Gap of an XYZ ferromagnet at its factorizing field on the diamond lattice

Spins ½ sit on the diamond lattice (each site has 4 neighbours). H sums a term h over the bonds: P + Q, where P projects on |↑↑⟩ − 3|↓↓⟩ and Q on the singlet. Bound the least nonzero level Δ in the limit of large tori.

All bounds are rounded outwards (lower ones down, upper ones up). The percentage width comes from the printed bounds.

In Pauli matrices, h = 1/2 − (2/5)XX′ − (1/10)YY′ − (1/5)(Z + Z′). The two uniform products of |↑⟩ ± (√3/3)|↓⟩ have zero energy, and overlap by 1/2 per site. This H also governs the second moments of a random circuit of Haar gates on sites of dimension 2.

Upper bounds. Call one ground state's spin 0 and the orthogonal spin 1. Then h gives 01 the energy 4/5 and 11 the energy 2/5, with amplitude −1/5 for 01 ↔ 10 and −√3/5 for 01 ↔ 11. Waves of a few flips become orthogonal to both ground states on large tori. One flip spread evenly over all sites costs 4 × 3/5 = 12/5. The normalized uniform waves of one flip and two on bonds have the matrix [[12/5,−2√6/5], [−2√6/5,26/5]], whose lowest level gives Δ ≤ 2.10. Bloch waves of all configurations within 1, 2, 3 moves of one flip (6, 30, 178 per cell, 0.07 s) give 2.10, 2.05, 2.04, and 86.4% of the best one's weight is on single flips. Allowing up to 4 moves gains nothing in the first 3 digits.

Lower bounds come from H² ≥ γH. In H², products of disjoint bonds are ≥ 0, and adjacent ones obey {h,h′} ≥ −c(h + h′), with c set by the worse parity sector of three spins:
on ↑↑↑, ↓↓↑, ↓↑↓, ↑↓↓: h + h′ = [[2,−3,0,−3], [−3,14,−5,0], [0,−5,10,−5], [−3,0,−5,14]]/10, {h,h′} = [[1,−9,15,−9], [−9,45,−35,17], [15,−35,25,−35], [−9,17,−35,45]]/50, c = 2/5
Also h² = h. So each bond is left with γ = 1 − 6 × 2/5 ≈ −1.4, which proves nothing.

Knabe's argument squares the star of bonds at each site, which counts each adjacent pair once and each h² twice. The star of 4 has gap ≥ 0.558 (a root of 25x³ − 130x² + 183x − 66). Then each bond is left with γ = 0.558 + 0.558 − 1, and Δ ≥ 0.116.
The hexagons of bonds have gap (10 − 4√3)/5 ≥ 0.614. Square each instead, with weight 1/2 so that no product is overcounted, correct the count of h², and pay c for the adjacent pairs left over. Then each bond is left with γ = 3 × 0.614 − 2 ≈ −0.16, which proves nothing.

A semidefinite program instead splits H² − γH, sharing out its nearby products and each P and Q among clusters so that every cluster's operator is ≥ 0:
clusters added | shapes so far | unknown weights | Δ ≥ | seconds
three connected sites | 1 | 2 | fails (≈ −1.4) | 0.01
a site with its neighbours and all their mutual bonds | 2 | 5 | 0.116 | 0.02
loops of 6 sites | 3 | 10 | 0.789 | 0.06
all connected sets of 4 | 6 | 25 | 0.789 | 0.08
all connected sets of 5 | 12 | 87 | 0.789 | 0.2
Without the products of disjoint bonds, the last row would give 0.116.

So 0.789 ≤ Δ ≤ 2.04, a width of 61% of the upper bound.